A pentagon in the magnetic field B = 2

The vertices are (0, 0), (5, 0), (5, 2), (3, 3) and (0, 1). Bound the lowest eigenvalue λ₁ of the continuum (−i∇ − A)², with curl A = B and hard walls.

Bounds, including that on |A|, are rounded outwards (lower ones down, upper ones up). Percentages come from the printed bounds.

The flux is 2×11/2π = 3.50 quanta. Take A = B(−0.7y + 0.9, 0.3x − 0.8).

corner | A/B | squared
(0, 0) | (0.9, −0.8) | 1.45
(5, 0) | (0.9, 0.7) | 1.3
(5, 2) | (−0.5, 0.7) | 0.74
(3, 3) | (−1.2, 0.1) | 1.45
(0, 1) | (0.2, −0.8) | 0.68

So |A| ≤ 1.21B, and by the triangle inequality no √λₙ moves faster than 1.21 per unit of B. If the bound so carried for level n exceeds Ritz value n − 1, Lehmann–Goerisch restores tight lower bounds below n. Each step thus spends at least one level. At B = 0, where Lehmann–Goerisch starts the chain from Liu's bound on a higher level, 2.0985 ≤ λ₁ ≤ 2.0986. Each row carries one bound to the next field, checks it against the Ritz value below it, and encloses λ₁ there.

at the old B | new B | carried bound | Ritz | λ₁
λ₂₅ ≥ 35.00 | 0.04 | (√35.00 − 0.0484)² ≥ 34.42 | λ₂₄ ≤ 33.81 | 2.098 to 2.099
λ₂₄ ≥ 33.54 | 0.08 | (√33.54 − 0.0484)² ≥ 32.98 | λ₂₃ ≤ 32.42 | 2.099 to 2.100
λ₂₃ ≥ 32.21 | 0.12 | (√32.21 − 0.0484)² ≥ 31.66 | λ₂₂ ≤ 31.04 | 2.100 to 2.101
λ₂₁ ≥ 30.38 | 0.16 | (√30.38 − 0.0484)² ≥ 29.84 | λ₂₀ ≤ 29.32 | 2.102 to 2.103
λ₂₀ ≥ 29.16 | 0.28 | (√29.16 − 0.1452)² ≥ 27.61 | λ₁₉ ≤ 27.29 | 2.110 to 2.111
λ₁₉ ≥ 27.14 | 0.36 | (√27.14 − 0.0968)² ≥ 26.14 | λ₁₈ ≤ 25.94 | 2.117 to 2.118
λ₁₈ ≥ 25.77 | 0.42 | (√25.77 − 0.0726)² ≥ 25.03 | λ₁₇ ≤ 24.74 | 2.124 to 2.125
λ₁₇ ≥ 24.60 | 0.48 | (√24.60 − 0.0726)² ≥ 23.88 | λ₁₆ ≤ 23.72 | 2.133 to 2.134
λ₁₆ ≥ 23.50 | 0.58 | (√23.50 − 0.121)² ≥ 22.34 | λ₁₅ ≤ 22.24 | 2.148 to 2.149
λ₁₅ ≥ 22.05 | 0.66 | (√22.05 − 0.0968)² ≥ 21.15 | λ₁₄ ≤ 21.00 | 2.163 to 2.164
λ₁₄ ≥ 20.89 | 0.8 | (√20.89 − 0.1694)² ≥ 19.37 | λ₁₃ ≤ 19.30 | 2.194 to 2.195
λ₁₃ ≥ 19.12 | 0.84 | (√19.12 − 0.0484)² ≥ 18.69 | λ₁₂ ≤ 18.58 | 2.203 to 2.204
λ₁₂ ≥ 18.48 | 0.96 | (√18.48 − 0.1452)² ≥ 17.25 | λ₁₁ ≤ 17.10 | 2.235 to 2.236
λ₁₁ ≥ 17.05 | 1.16 | (√17.05 − 0.242)² ≥ 15.11 | λ₁₀ ≤ 15.04 | 2.297 to 2.298
λ₁₀ ≥ 14.99 | 1.22 | (√14.99 − 0.0726)² ≥ 14.43 | λ₉ ≤ 14.36 | 2.318 to 2.319
λ₉ ≥ 14.28 | 1.34 | (√14.28 − 0.1452)² ≥ 13.20 | λ₈ ≤ 13.09 | 2.363 to 2.364
λ₈ ≥ 13.05 | 1.54 | (√13.05 − 0.242)² ≥ 11.36 | λ₇ ≤ 11.19 | 2.445 to 2.446
λ₇ ≥ 11.17 | 1.66 | (√11.17 − 0.1452)² ≥ 10.22 | λ₆ ≤ 10.07 | 2.500 to 2.501
λ₆ ≥ 10.05 | 1.86 | (√10.05 − 0.242)² ≥ 8.574 | λ₅ ≤ 8.418 | 2.599 to 2.600
λ₅ ≥ 8.414 | 2 | (√8.414 − 0.1694)² ≥ 7.459 | λ₄ ≤ 7.344 | 2.67434 to 2.67437

After 20 steps with 721 quintic functions (6.2 s), 2.67434 ≤ λ₁ ≤ 2.67437, a width of 0.0052% of the magnetic shift, which is about 2.67437 − 2.0985 = 0.57587. Also 3.856 ≤ λ₂ ≤ 3.857 and 5.400 ≤ λ₃ ≤ 5.401. The Landau bound λ₁ ≥ B reaches 75% of λ₁, and the diamagnetic bound, which is the field-free 2.0985, reaches 78%. Uncertified, the field-free state has the position covariance C ≈ [0.515, 0.032; 0.032, 0.229], so its shift B² det C/tr C ≈ 0.629 in the best linear gauge is 1.09 times the true one.